Bounds on the strength of the ¹A₁ → ¹B₂ line of borole

Borole, C₄H₅B, is the planar ring BH–CH–CH–CH–CH, numbered 1 to 5 in that order. The ring atoms lie on a circle in the yz plane, with z pointing from its centre to B1 and numbers increasing from +z towards +y, and outside bonds are radial. Its bonds, and their symmetric copies, are B1–C2 = 1.59, C2–C3 = 1.35, C3–C4 = 1.51, B–H = 1.19 and C–H = 1.09 Å. Ĥ is the Coulomb Hamiltonian of 4 π electrons (30 more are frozen) in 5 orbitals: π₁² π₂² of Hartree–Fock (RHF) in cc-pVDZ, and the 3 virtual π combinations closest to the STO-3G space. Its rounded integrals define a finite-basis problem, not the continuum one. Energies are in mEh, with totals counted from E(RHF) = −179.020 Eh. The Fock levels are π₁ −452 (28% each on C3 and C4), π₂ −310 (31% each on C2 and C5), π₃ 118 (46% on B1), π₄ 368 (31% each on C3 and C4) and π₅ 375 (48% on B1). Percentages are uncertified weights of orbitals on atoms and, below, of vectors in excitations i → a of the RHF determinant (only the largest are listed). The active orbitals are then relaxed to minimize the mean energy of the two states below (CASSCF), and keep their names.

ψ₀ is the lowest of 28 ¹A₁ states and ψ₁ the lowest of 22 ¹B₂ states (in C₂v), ω above it. Bound T = |⟨ψ₁|Σy|ψ₀⟩|, with the sum over electrons, in bohr, and this component's oscillator strength f = ⅔ωT² (ω in Eh), given sharp floors under the next level of each symmetry. The trial pairs φ₀, φ₁ start from the determinant with RHF's occupations and its best combination of single excitations (rank 0/1), and are improved by the Ritz method in their Krylov spaces. Bounds are rounded outwards. Widths are taken from the printed bounds; other table entries, intermediate steps and diagnostics use unrounded values.

As an exception, the bounds on f come from the printed ones on T and ω. The sines s₀ and s₁ and the margin e are rounded up, and the percentage after “at least” down.

ψ₁ is 93% π₂ → π₃. The second levels, rounded down and proved by untimed Cholesky factorizations, are β = 147 for ¹A₁ (66% π₂² → π₃²) and 350 for ¹B₂ (40% π₂ → π₅). Filling the highest eigenvalues of y in these orbitals, 2.37 and 1.43, with 4 electrons gives ‖Σy‖ ≤ 7.6.

A trial state with mean energy E and spread σ is within an angle tan θ ≤ σ/(β − E) of its target; call the resulting sines s₀ and s₁. Let t = |⟨φ₁|Σy|φ₀⟩|, and let Δ_j = √(‖Σy φ_j‖² − t²) be the size of whatever else the operator makes of φ_j. Splitting each ψ along and across its φ, Cauchy–Schwarz puts T within e = s₁Δ₀ + s₀Δ₁ + s₀s₁‖Σy‖ of t cos θ₀ cos θ₁.

At Krylov 6, tan θ₀ ≤ 6.405/(147 + 55.737) and tan θ₁ ≤ 1.179/(350 − 86.702), so s₀ = 0.0316 and s₁ = 0.00448. There t = 0.1079, Δ₀ = 1.26 (88% π₂ → π₅) and Δ₁ = 2.24 (49% π₁ → π₃ and 28% π₂ → π₄). So e = 0.00448×1.26 + 0.0316×2.24 + 0.0316×0.00448×7.6 ≈ 0.078, and T lies between 0.9995×0.1079 − e and 0.1079 + e, in [0.03, 0.19]. Temple's corrections σ²/(β − E) are 0.202 and 0.00528, which put ω in [142.43, 142.65] about E₁ − E₀ = 142.439.
trial pair | dimensions | ms | t | Δ₀ | Δ₁ | s₀ | s₁ | T | ω | f
rank 0/1 | 1/3 | 0.4 | 0.3625 | 1.42 | 2.46 | 0.800 | 0.547 | [0, 6.5] | [17, 374] | [0, 11]
Krylov 2 | 2/2 | 0.5 | 0.2640 | 1.28 | 2.28 | 0.341 | 0.177 | [0, 1.8] | [130, 165] | [0, 0.36]
Krylov 4 | 4/4 | 0.9 | 0.1419 | 1.24 | 2.24 | 0.0849 | 0.0399 | [0, 0.41] | [141.6, 143.6] | [0, 0.017]
Krylov 6 | 6/6 | 1 | 0.1079 | 1.26 | 2.24 | 0.0316 | 0.00448 | [0.03, 0.19] | [142.43, 142.65] | [0, 0.0035]
Krylov 8 | 8/8 | 2 | 0.1072 | 1.26 | 2.24 | 0.00567 | 0.000843 | [0.093, 0.121] | [142.493, 142.501] | [0.00082, 0.00140]

At Krylov 8, 92% of e comes from the lower state's angle alone; the upper state is 263 below its β, and the lower one 203. T's interval, of first order in the errors, is 26% of its middle wide, while ω's, of second order, is 0.0056%. This space has no diffuse or outer correlating orbitals, so the real line can lie far from the model's. The starting pair gives f = 0.0102, at least 628% too high.